TM gap above band 5 of a rectangular photonic crystal of round rods, with plane group p2mm

Light in the plane of an infinite crystal obeys −∇²E = (2πν)² εE, for the field perpendicular to the plane, where ν is 1 over the vacuum wavelength. The cell is spanned by perpendicular vectors of lengths 1 and 1.25. With centres in fractional coordinates, ε = 12 in discs of radius 0.13 centred at (1/4, 0.2), (1/4, 0.8), (3/4, 0.2) and (3/4, 0.8); ε = 12 in a disc of radius 0.09 centred at (1/2, 1/2); and ε = 1 elsewhere. Bound max ν₅(k) and min ν₆(k) over the Brillouin zone.

Bounds, including that on |k|, are rounded outwards (lower ones down, upper ones up). So are the percentages that bound gap/midgap, which come from the printed bounds on ν.

Wave vectors are listed in the reciprocal basis, so exp(2πi G·r) is periodic for integers G = (h, j), and |G|² = h² + 0.64j². The discs fill f = 4×π×0.13²/1.25 ≈ 0.1699 and π×0.09²/1.25 ≈ 0.02036 of the cell. So ε has mean 3.093 and Fourier coefficients 11 × Σ f F S, where F = 2J₁(x)/x at x = 2π|G| × radius, and S is the mean of exp(−2πi G·r) over the centres. These are the first few, with each entry calculated from unrounded values:

G | G² | x | F | S | coefficient
(0, 1) | 0.64 | 0.65, 0.45 | 0.948, 0.975 | 0.309, −1 | 0.329
(1, 0) | 1 | 0.82, 0.57 | 0.919, 0.961 | 0, −1 | −0.215
(1, 1) | 1.64 | 1.05, 0.72 | 0.869, 0.936 | 0, 1 | 0.210
(0, 2) | 2.56 | 1.31, 0.90 | 0.801, 0.901 | −0.809, 1 | −1.010
(1, 2) | 3.56 | 1.54, 1.07 | 0.731, 0.864 | 0, −1 | −0.194
(2, 0) | 4 | 1.63, 1.13 | 0.702, 0.848 | −1, 1 | −1.121
(2, 1) | 4.64 | 1.76, 1.22 | 0.660, 0.826 | −0.309, −1 | −0.566

Write [g] for a function's matrix in the kept plane waves. Ritz's method, with [ε], gives upper bounds. By Cauchy–Schwarz, multiplication by a positive g is at least the operator that is [1/g]⁻¹ on those waves and 0 on the rest. Apply that to g = c − ε, with a constant c > 12. The omitted waves then decouple and see ε = c. So replacing [ε] by c − [1/g]⁻¹ gives lower bounds, so long as each omitted wave has |k + G|² ≥ cν².

Symmetry and time reversal leave 1/4 of the zone, a quadrilateral with corners Γ = (0, 0), Y = (0, 1/2), X = (1/2, 0) and S = (1/2, 1/2). There |k| ≤ 0.641, so c = (least omitted |G| − 0.641)²/0.81², rounded down, serves up to ν = 0.81. Where a coarse search puts the edges:

waves | next G² | c | ν₅ at S | ν₆ at Γ | time
15 | 4 | 2.81 | ≤ 0.604, no lower bound | ≤ 0.755, no lower bound | 4 ms
47 | 11.56 | 11.6 | ≤ 0.552, no lower bound | ≤ 0.717, no lower bound | 7 ms
133 | 35.24 | 42.7 | [0.5335, 0.5408] | [0.675, 0.687] | 36 ms
353 | 89.96 | 119 | [0.5386, 0.5403] | [0.6831, 0.6853] | 0.4 s

With 353 waves, the symmetry points and corners have:

k | vacuum ν² | ν₅ | ν₆
Γ | 0, 16/25 (×2), 1 (×2), 41/25 (×4) | [0.480, 0.483] | [0.683, 0.686]
Y | 4/25 (×2), 29/25 (×4) | [0.524, 0.527] | [0.713, 0.716]
X | 1/4 (×2), 0.89 (×4) | [0.508, 0.511] | [0.705, 0.708]
S | 0.41 (×4), 1.69 (×4) | [0.538, 0.541] | [0.757, 0.760]

The quadratic form is convex in k. So on a triangle, the top Ritz value in the centre's five lowest states is greatest at a corner, and bounds ν₅ from above. Five triangles give ν₅ ≤ 0.5589:

corners | its ν there
Γ, Y, (1/4, 1/4) | 0.4982, 0.5510, 0.5242
Γ, X, (1/4, 1/4) | 0.5028, 0.5339, 0.5254
(1/4, 1/4), Y, S | 0.5285, 0.5424, 0.5589
(1/4, 1/4), X, (1/2, 1/4) | 0.5282, 0.5188, 0.5320
(1/4, 1/4), (1/2, 1/4), S | 0.5303, 0.5316, 0.5517

For ν₆, take the lower-bound form, replace it by its tangent in k at the centre, and add a large penalty, of rank five, on its own five lowest states there. The least eigenvalue is then at most ν₆², and concave in k, so it's least at a corner. Five triangles give ν₆ ≥ 0.6617:

corners | its ν there
Γ, Y, (1/4, 1/4) | 0.6617, 0.6986, 0.7035
Γ, (1/4, 0), (1/4, 1/4) | 0.6636, 0.6973, 0.7057
(1/4, 0), X, (1/4, 1/4) | 0.6974, 0.6877, 0.7065
(1/4, 1/4), Y, S | 0.7099, 0.6798, 0.7282
(1/4, 1/4), X, S | 0.7069, 0.6769, 0.7382

Now bisect the worst cell repeatedly, each half keeping its parent's bound if that is better.

triangles | max ν₅ ≤ | min ν₆ ≥ | gap/midgap ≥ | time
2 + 2 | 0.5835 | 0.6170 | 5.5% | 0.2 s
5 + 5 | 0.5589 | 0.6617 | 16.8% | 0.5 s
20 + 20 | 0.5404 | 0.6828 | 23.2% | 2.6 s
80 + 80 | 0.5403 | 0.6831 | 23.3% | 11 s

So 0.5403 < ν < 0.6831 has no TM mode. Conversely ν₅ ≥ 0.5386 at S and ν₆ ≤ 0.6853 at Γ, which encloses both edges and limits the ratio to 24.0%. Before rounding, the cutoff's uncertainty in those two levels makes up nearly all of the enclosures' combined width. Those two Ritz states hold 91% and 65% of their electric energy where ε = 12.

TE modes fill this gap: band 2 runs from below 0.345 at Y to above 0.593 at Γ and band 4 runs from below 0.555 at S to above 0.766 at Y.

With 147 waves and other sizes:

radius | max ν₅ | min ν₆
0.115, 0.075 | [0.576, 0.591] | [0.735, 0.752]
0.125, 0.085 | [0.544, 0.556] | [0.691, 0.708]
0.135, 0.095 | [0.517, 0.528] | [0.649, 0.666]
0.145, 0.105 | [0.494, 0.504] | [0.609, 0.627]

Raising ε anywhere lowers every frequency, so 0.591 < ν < 0.609 stays free of TM modes even if each radius errs independently by up to 0.015.